Delsarte–Yudin and Cohn–Woo three-point bounds for 63 particles on the sphere S⁵ with the Gaussian core exp(−2.5r²)

N = 63 classical particles lie on the unit sphere in ℝ⁶, and r is the chord between two. The energy E sums exp(−2.5r²) over all 1953 pairs, and E₀ is its minimum.

Bounds are rounded outwards (lower ones down, upper ones up). The percentages that pairs and triples leave or close come from the printed bounds, and shares of the slack are rounded so that they add up.

With t = x·y = 1 − r²/2, a pair has f(t) = exp(5t − 5). The zonal polynomials of S⁵ are P₁ = t, P₂ = (6t² − 1)/5, P₃ = (8t³ − 3t)/5, P₄ = (80t⁴ − 48t² + 3)/35, P₅ = (24t⁵ − 20t³ + 3t)/7, P₆ = (112t⁶ − 120t⁴ + 30t² − 1)/21, … By the addition theorem, each structure factor S_k = 1 + (2/63) Σ_pairs P_k(t) is a sum of squares. For h = Σ c_k P_k,
E = 1984.5 c₀ − 31.5 h(1) + Σ_pairs (f − h) + 31.5 Σ_(k≥1) c_k S_k,
so E₀ ≥ 1984.5 c₀ − 31.5 h(1) if h ≤ f and c₁, c₂, … ≥ 0.

Where should h touch f? The uniform moments are ⟨t^j⟩ = 0, 1/6, 0, 1/16, 0, 1/32, … If S₁ to S_m vanished, a particle's 62 partners would have Σ t^j = 63⟨t^j⟩ − 1 = −1, 19/2, −1, 47/16, −1, 31/32, … up to j = m. Rule m, the Gauss or Radau quadrature for these sums, puts w partners at each root t of a polynomial. As f's derivatives are nonnegative, its Hermite interpolant there is an h ≤ f. Each has c_k ≥ 0, and proves E₀ ≥ 31.5 Σ w f. The last column is the rule's own 1 + Σ w P_(m+1)(t), which no real configuration can make negative. All entries are calculated from the unrounded t and w.
m | polynomial | t (w) | f(t) | lower bound | S_(m+1)
1 | 62t + 1 | −0.016 (62) | 0.006216 | 12.1 | −11
2 | (t + 1)(122t − 17) | −1 (8.46), 0.139 (53.54) | 4.540×10⁻⁵, 0.01352 | 22.8 | −12
3 | 112t² + 10t − 17 | −0.437 (28.75), 0.348 (33.25) | 0.0007587, 0.03829 | 40.79 | −3.2
4 | (t + 1)(136t² − 14t − 17) | −1 (1.89), −0.306 (33.13), 0.409 (26.98) | 4.540×10⁻⁵, 0.001460, 0.05201 | 45.72 | −2.3
5 | 96t³ + 40t² − 26t − 5 | −0.698 (8.47), −1/6 (31.02), 0.448 (22.51) | 0.0002057, 0.002928, 0.06324 | 47.753 | 1.0
At m = 6 the rule needs w = −6.0 at t = −1. Rule 5 has S₇ = 3.4, S₈ = 0.93, S₉ = −0.79, S₁₀ = 1.2, S₁₁ = 1.5. Imposing S_k ≥ 0 up to k = 20 gives 47.887.

For an explicit h of degree 5, round the nodes to −0.7, −0.7, −0.15, −0.15, 0.45, 0.45 (doubled where h is tangent). Calculated unrounded and shown to 7 decimals, f's divided differences are
order 0: 0.0002035, 0.0002035, 0.0031828, 0.0031828, 0.0639279, 0.0639279
order 1: 0.0010173, 0.0054169, 0.0159139, 0.1012418, 0.3196393
order 2: 0.0079993, 0.0190854, 0.1422132, 0.3639958
order 3: 0.0201566, 0.1070676, 0.3696378
order 4: 0.0755748, 0.2283219
order 5: 0.1328236
h = 0.0002035 + 0.0010173(t + 0.7) + 0.0079993(t + 0.7)² + 0.0201566(t + 0.7)²(t + 0.15) + 0.0755748(t + 0.7)²(t + 0.15)² + 0.1328236(t + 0.7)²(t + 0.15)²(t − 0.45)
= 0.006491 + 0.0306114t + 0.0776884t² + 0.1708817t³ + 0.2416043t⁴ + 0.1328236t⁵
= 0.0345393 + 0.1195964 P₁ + 0.1855425 P₂ + 0.17598 P₃ + 0.1057019 P₄ + 0.0387402 P₅.
Here f − h = (t + 0.7)²(t + 0.15)²(t − 0.45)² f⁽⁶⁾(ξ)/720 ≥ 0, h(1) = 0.6601003 and E₀ ≥ 47.75.

Could real particles follow rule 5? Call its shells A, B, C. The polynomials ℓ_a = Σ ℓ_ak P_k that are 1 on shell a and 0 on the others are 0.1512 − 0.462 P₁ + 1.3695 P₂, 0.4468 − 0.766 P₁ − 2.5532 P₂, 0.402 + 1.228 P₁ + 1.1837 P₂. Sums of their products would be uniform averages, so a pair in shell c, at t, would carry 63 Σ ℓ_ak ℓ_bk P_k(t)/n_k − ℓ_a(1)δ_bc − ℓ_b(1)δ_ac triangles with the other sides a and b, where n_k = 1, 6, 20 counts harmonics. The table uses the unrounded t and ℓ, and takes each triangle on one of its sides.
ab on c | Gram determinant | count
AA on A | −1.14 | 0.03
AB on A | −0.164 | 0.303
AC on A | 0.262 | 7.136
BB on A | 0.419 | 16.171
BC on A | 0.389 | 14.547
CC on A | −0.168 | 0.826
BB on B | 0.907 | 13.873
BC on B | 0.769 | 11.734
CC on B | 0.504 | 6.804
CC on C | 0.578 | 11.821
The count is positive, although a negative determinant forbids the triangle, for AA on A, AB on A and CC on A.

For three distinct particles x, y, z let u = x·y, v = x·z, p = y·z − uv and q = (1 − u²)(1 − v²). The zonal polynomials of the azimuths about x become Q₀ = 1, Q₁ = p, Q₂ = (5p² − q)/4, Q₃ = (7p³ − 3pq)/4, Q₄ = (21p⁴ − 14p²q + q²)/8, Q₅ = (33p⁵ − 30p³q + 5pq²)/8, … Averaged over triples, M_k[i, j] = 61⟨u^i v^j Q_k⟩ + ⟨u^(i+j) (1 − u²)^k⟩ is positive semidefinite, by the same addition theorem, and the Gram determinant requires q ≥ p². A semidefinite program adds this up to total degree D, and interval arithmetic verifies its bound.
D | moments | nearest shells t (w) with w > 0.06, uncertified | lower bound | seconds
10 | 66 | −0.74 (5.8), −0.39 (10.1), −0.11 (24.4), 0.45 (21.7) | no gain | 0.8
12 | 101 | −0.74 (5.8), −0.39 (10.2), −0.11 (24), −0.05 (0.3), 0.45 (21.7) | no gain | 1.3
14 | 146 | …, −0.46 (3.8), −0.32 (8.1), −0.1 (22.6), 0.35 (1.1), 0.46 (20.7) | 47.905 | 3.7
16 | 203 | −0.56 (12.6), −0.13 (27.8), 0.45 (21.6) | 47.933 | 9.7
At D = 16 the partners aren't all resolved into sharp shells. Each t is a group's mean, and the rms spread about the means is 0.10.

The best of 1000 numerical descents has, numerically, 32 kinds of site, with t from −0.863 to 0.587. Its verified energy gives 47.933 ≤ E₀ ≤ 48.336. Random positions average 73.72, so the correlation energy (the amount that the upper bound saves) is 25.38. Pairs alone leave 1.8% of the correlation energy. Triples close 0% of that at D = 10, 0% at D = 12, 4.0% at D = 14 and 10.2% at D = 16, leaving 1.6%.

At D = 16 the gain over pairs (uncertified) falls to 87% without M₀, 30% without M₁, 16% without M₂, 21% without M₃, 60% without M₄ and 45% without M₅. It stays above 95% without q ≥ p². These tests don't cover the other constraints. S₁ to S₉ are 0, 0.00024, 0, 0.0022, 0, 1.3, 2.8, 0.87, 0.048 in the relaxed optimum (where 0 means under 10⁻⁴) and 3.7×10⁻⁸, 0.00026, 0.0013, 0.0061, 0.036, 1.7, 2.3, 0.57, 0.55 in the trial. On the trial, the certificate's slack comes from M₅ (24%), M₄ (20%), penalized triangles (18%), M₃ (16%), M₂ (11%) and smaller terms (11%).